Two-electron density-matrix bounds for quartet CoO, (15e, 10o)

The bond length is set to 1.59 Å. H is the Coulomb Hamiltonian of 15 electrons in the 10 natural orbitals of a ⁴A₂ CASSCF/cc-pVDZ solution, with 10 inner orbitals (6 a₁, 2 b₁, 2 b₂) kept full. This finite model is defined by its integrals in double precision, and its lower bounds say nothing about the continuum.

Orbitals (C2v labels; main atomic weights):
1 (a₁): O 2sσ
2 (a₂): Co 3dδ
3 (b₁), 4 (b₂): π; O 2p 68%, Co 3d 31%
5 (a₁): σ; O 2p 74%, Co 3d 17%
6 (a₁): σ on Co; Co 3d 57%, Co 4s 37%
7 (b₁), 8 (b₂): π*; Co 3d 69%, O 2p 30%
9 (a₁): Co 3dδ
10 (a₁): σ*; Co 4s 48%, Co 3d 22%

The determinant Φ with occupations |2222221110⟩ and unpaired spins up lies at −1456.0828 hartree. E is H's lowest quartet eigenvalue, in millihartree (mEh) from there, and −E will be called the correlation energy. How closely does each positivity condition bound E, and what does it forbid?

Energy bounds are rounded outwards (lower ones down, upper ones up). The gaps and percentages that follow come from the printed numbers, and are rounded down where marked ≥.

⟨H⟩ is linear in the one- and two-electron density matrices (the moments), so its minimum under conditions that every state obeys is a lower bound, here certified in interval arithmetic. The minimizing moments are called the optimum. With annihilators a, occupations n = a†a and their total N, ⟨B†B⟩ ≥ 0 for any linear combination B of monomials aa (D), a†a† (Q) or a†a (G). For aaa (T1) or a†aa (T2), the three-electron terms cancel in ⟨B†B + BB†⟩ ≥ 0. T2′ is ⟨B†B + CC†⟩ ≥ 0, where C is of type a†aa and B adds single annihilators to it. The moments are averaged over the quartet (Ψ's below, too), and obey the sum rules ⟨S²⟩ = 15/4 and ⟨X(N − 15)⟩ = 0 for X = 1 or a†a. So the 15 electrons form 30 singlet and 75 triplet pairs, and the 5 holes 5/2 and 15/2. The 755 distinct moments fill blocks of these sizes.
operators | A₁ | A₂ | B₁ | B₂
D, Q, spin 0 | 22 | 9 | 12 | 12
D, Q, spin 1 | 12 | 9 | 12 | 12
G, spin 0 | 34 | 18 | 24 | 24
G, spin 1 | 34 | 18 | 24 | 24
T1, spin 1/2 | 93 | 73 | 82 | 82
T1, spin 3/2 | 24 | 32 | 32 | 32
T2, spin 1/2 | 284 | 220 | 248 | 248
T2, spin 3/2 | 117 | 105 | 114 | 114

H couples Φ by V = 101 mEh to a function with occupations |2222201112⟩ that lies Δ = 406 above it, so those two alone reach about Δ/2 − √(V² + Δ²/4) = −24. Full CI (488 ⁴A₂ functions) gives a state Ψ with the leading weights |2222221110⟩ 0.733, |2222201112⟩ 0.049, |2222211111⟩ 0.035, |2221121211⟩ 0.028, |2212122111⟩ 0.028, |2211222210⟩ 0.027 and occupations 2.000, 1.987, 1.895, 1.895, 1.887, 1.791, 1.105, 1.105, 1.009, 0.327. Another quartet lies only about 5.7 mEh higher, so an optimum may resemble a mixture of states more than Ψ. Ψ proves E ≤ −168.38 and is numerically exact, so a lower bound's gap to that is its own slack. Among cheaper upper bounds, CISD (110 functions) gives −135, CISDT (320 functions) gives −161.2 and CISDTQ (466 functions) gives −168.38, with excitations counted by orbital occupations.

In the ladder, Pauli caps each spin orbital at one electron. An eigenvalue is the least value of a condition's mean square over B with coefficients of norm 1, and the last column has those below −10⁻⁵ of the next two conditions, at each optimum.
conditions | E ≥ | gap | gap over −E | seconds | eigenvalues
D | −24697 | 24528.62 | 14567% | 0.2 | Q −6.5, G −37
D+Pauli | −21064 | 20895.62 | 12410% | 0.3 | Q −1.0, G −12
DQ | −1165 | 996.62 | 592% | 0.4 | G −1.2, T1 −0.45
DG | −364.5 | 196.12 | 116% | 0.5 | Q −0.33, T1 −0.17
DQG | −206.8 | 38.42 | 23% | 0.7 | T1 −0.031, T2 −0.070
DQG+T1 | −204.9 | 36.52 | 22% | 1.6 | T2 −0.073, T2′ −0.078
DQG+T2 | −185.54 | 17.16 | 10% | 10 | T1 −0.0030, T2′ −0.023
DQG+T1+T2 | −185.47 | 17.09 | 10% | 12 | T2′ −0.022
DQG+T1+T2′ | −176.62 | 8.24 | 4.9% | 13 | –

D alone lets orbital 5 [σ] hold 4.14 electrons, and Pauli closes 15% of the D gap.

The D+Pauli optimum violates Q, for example on orbital 9 [Co 3dδ]. For B = a†₉↑a†₉↓, B†B = (1−n₉↑)(1−n₉↓) = 1 − n₉↑ − n₉↓ + n₉↑n₉↓ has the rounded mean 0.000 in Ψ, but −1.000 in that optimum. In all, Q closes 95% of the D+Pauli gap. Imposing this inequality alone gives E ≥ −20997, or 0.3% of the gain from Q.

The DQ optimum violates G, for example on orbitals 5 [σ], 9 [Co 3dδ] and 10 [σ*]. Take B₁ = a†₉↑a₁₀↓ and B₂ = a†₉↑a₅↓.
rounded mean of | Ψ | DQ
B₁†B₁ = (1−n₉↑)n₁₀↓ = n₁₀↓ − n₉↑n₁₀↓ | 0.072 | 0.121
B₂†B₂ = n₅↓(1−n₉↑) = n₅↓ − n₅↓n₉↑ | 0.468 | 0.044
B₁†B₂ = (1 − n₉↑)a†₁₀↓a₅↓ | −0.002 | −0.401
In the last column the cross term's size exceeds the Cauchy–Schwarz limit √(0.121×0.044) = 0.073. For B = B₁ + B₂, ⟨B†B⟩ = 0.121 + 0.044 − 2×0.401 = −0.637, against 0.536 in Ψ. In all, G closes 96% of the DQ gap. Imposing this 2×2 block alone gives E ≥ −1163, or 0.2% of the gain from G. All of G on these 3 orbitals gives E ≥ −1161, or 0.4% of that gain.

The DG optimum violates Q, for example on orbital 2 [Co 3dδ]. For B = a†₂↑a†₂↓, B†B = (1−n₂↑)(1−n₂↓) = 1 − n₂↑ − n₂↓ + n₂↑n₂↓ has the rounded mean 0.000 in Ψ, but −0.123 in that optimum. In all, Q closes 80% of the DG gap. Imposing this inequality alone gives E ≥ −357.5, or 4.4% of the gain from Q.

The DQG optimum violates T1, for example on orbitals 5 [σ], 6 [σ on Co] and 10 [σ*]. For B = a₁₀↑a₆↑a₅↑ (braces are anticommutators), {B†, B} = n₅↑n₆↑n₁₀↑ + (1−n₅↑)(1−n₆↑)(1−n₁₀↑) = 1 − n₅↑ − n₆↑ − n₁₀↑ + n₅↑n₆↑ + n₅↑n₁₀↑ + n₆↑n₁₀↑ has the mean 0.019 in Ψ, but −0.010 in that optimum. In all, T1 closes 4.9% of the DQG gap. Imposing this inequality alone gains next to nothing. All of T1 on these 3 orbitals gives E ≥ −205.7, or 58% of the gain from T1.

The DQG optimum violates T2, for example on orbitals 5 [σ], 6 [σ on Co] and 10 [σ*]. Take B₁ = a†₁₀↓a₆↑a₅↑ and B₂ = a†₆↓a₁₀↑a₅↑.
rounded mean of | Ψ | DQG
{B₁†, B₁} = n₅↑n₆↑(1−n₁₀↓) + (1−n₅↑)(1−n₆↑)n₁₀↓ = n₁₀↓ + n₅↑n₆↑ − n₅↑n₁₀↓ − n₆↑n₁₀↓ | 0.785 | 0.756
{B₂†, B₂} = n₅↑(1−n₆↓)n₁₀↑ + (1−n₅↑)n₆↓(1−n₁₀↑) | 0.079 | 0.087
{B₁†, B₂} = −[n₅↑ + (1−n₅↑)]a†₆↑a†₆↓a₁₀↓a₁₀↑ = −a†₆↑a†₆↓a₁₀↓a₁₀↑ | 0.209 | 0.271
In the last column the cross term's size exceeds the Cauchy–Schwarz limit √(0.756×0.087) = 0.256. For B = B₁ − 3B₂, ⟨B†B + BB†⟩ = 0.756 + 9×0.087 − 6×0.271 = −0.087, against 0.242 in Ψ. In all, T2 closes 55% of the DQG gap. Imposing this 2×2 block alone gains next to nothing. All of T2 on these 3 orbitals gives E ≥ −205.9, or 4.2% of the gain from T2.

The DQG+T1 optimum violates T2, for example on orbitals 5 [σ], 6 [σ on Co], 9 [Co 3dδ] and 10 [σ*]. Take B₁ = a†₉↓a₁₀↑a₅↓, B₂ = a†₉↓a₁₀↑a₆↓ and B₃ = a†₉↑a₁₀↑a₆↑.
rounded mean of | Ψ | DQG+T1
{B₁†, B₁} = n₅↓(1−n₉↓)n₁₀↑ + (1−n₅↓)n₉↓(1−n₁₀↑) = n₉↓ − n₅↓n₉↓ + n₅↓n₁₀↑ − n₉↓n₁₀↑ | 0.077 | 0.066
{B₂†, B₂} = n₆↓(1−n₉↓)n₁₀↑ + (1−n₆↓)n₉↓(1−n₁₀↑) | 0.039 | 0.035
{B₃†, B₃} = n₆↑(1−n₉↑)n₁₀↑ + (1−n₆↑)n₉↑(1−n₁₀↑) | 0.055 | 0.017
{B₁†, B₂} = [(1−n₉↓)n₁₀↑ − n₉↓(1−n₁₀↑)]a†₅↓a₆↓ = −(n₉↓ − n₁₀↑)a†₅↓a₆↓ | 0.015 | 0.038
{B₁†, B₃} = −[n₁₀↑ + (1−n₁₀↑)]a†₅↓a†₉↑a₉↓a₆↑ = −a†₅↓a†₉↑a₉↓a₆↑ | −0.005 | 0.017
{B₂†, B₃} = −[n₁₀↑ + (1−n₁₀↑)]a†₆↓a†₉↑a₉↓a₆↑ = −a†₆↓a†₉↑a₉↓a₆↑ | 0.001 | −0.030
For B = B₁ − B₂ − B₃, the last column gives ⟨B†B + BB†⟩ = 0.066 + 0.035 + 0.017 − 2×0.038 − 2×0.017 − 2×0.030 = −0.052, against 0.153 in Ψ. In all, T2 closes 53% of the DQG+T1 gap. Imposing this 3×3 block alone gains next to nothing. All of T2 on these 4 orbitals gives E ≥ −204.3, or 3.1% of the gain from T2.

T2′ closes 52% of the DQG+T1+T2 gap. Its eigenvalue −0.022 at that optimum belongs to B = 0.58 a₁₀↑ − 0.41 a₅↑ − 0.24 a₆↑ + 0.15 a†₆↓a₁₀↓a₆↑ + 0.14 a†₉↓a₁₀↓a₉↑ + …

The optima's moments, here and above, are uncertified. In this selection, n with no arrow counts both spins, and S is an orbital's spin.
rounded mean of | Ψ | DQG+T1+T2′ | DQG+T1 | DQG | DQ
n₁ | 2.000 | 1.999 | 1.999 | 2.000 | 1.993
n₂ | 1.987 | 1.810 | 1.706 | 1.694 | 1.937
n₃, n₄ | 1.895 | 1.882 | 1.878 | 1.885 | 1.477
n₅ | 1.887 | 1.870 | 1.854 | 1.840 | 1.444
n₆ | 1.791 | 1.728 | 1.690 | 1.658 | 1.546
n₇, n₈ | 1.105 | 1.118 | 1.154 | 1.174 | 1.472
n₉ | 1.009 | 1.245 | 1.308 | 1.331 | 1.029
n₁₀ | 0.327 | 0.347 | 0.378 | 0.360 | 1.154
a†₁₀↑a†₁₀↓a₆↓a₆↑ | −0.209 | −0.201 | −0.258 | −0.271 | −0.004
a†₁₀↑a†₁₀↓a₅↓a₅↑ | −0.085 | −0.091 | −0.111 | −0.121 | −0.079
a†₆↑a†₆↓a₅↓a₅↑ | 0.018 | 0.018 | 0.029 | 0.036 | 0.003
S₇·S₉ | 0.222 | 0.155 | 0.149 | 0.140 | 0.090
S₇·S₈ | 0.210 | 0.190 | 0.179 | 0.181 | 0.000

So −176.62 ≤ E ≤ −168.38. CISD provably holds at least 135/206.8 ≥ 65.2% of the correlation energy by DQG, and 135/176.62 ≥ 76.4% by DQG+T1+T2′.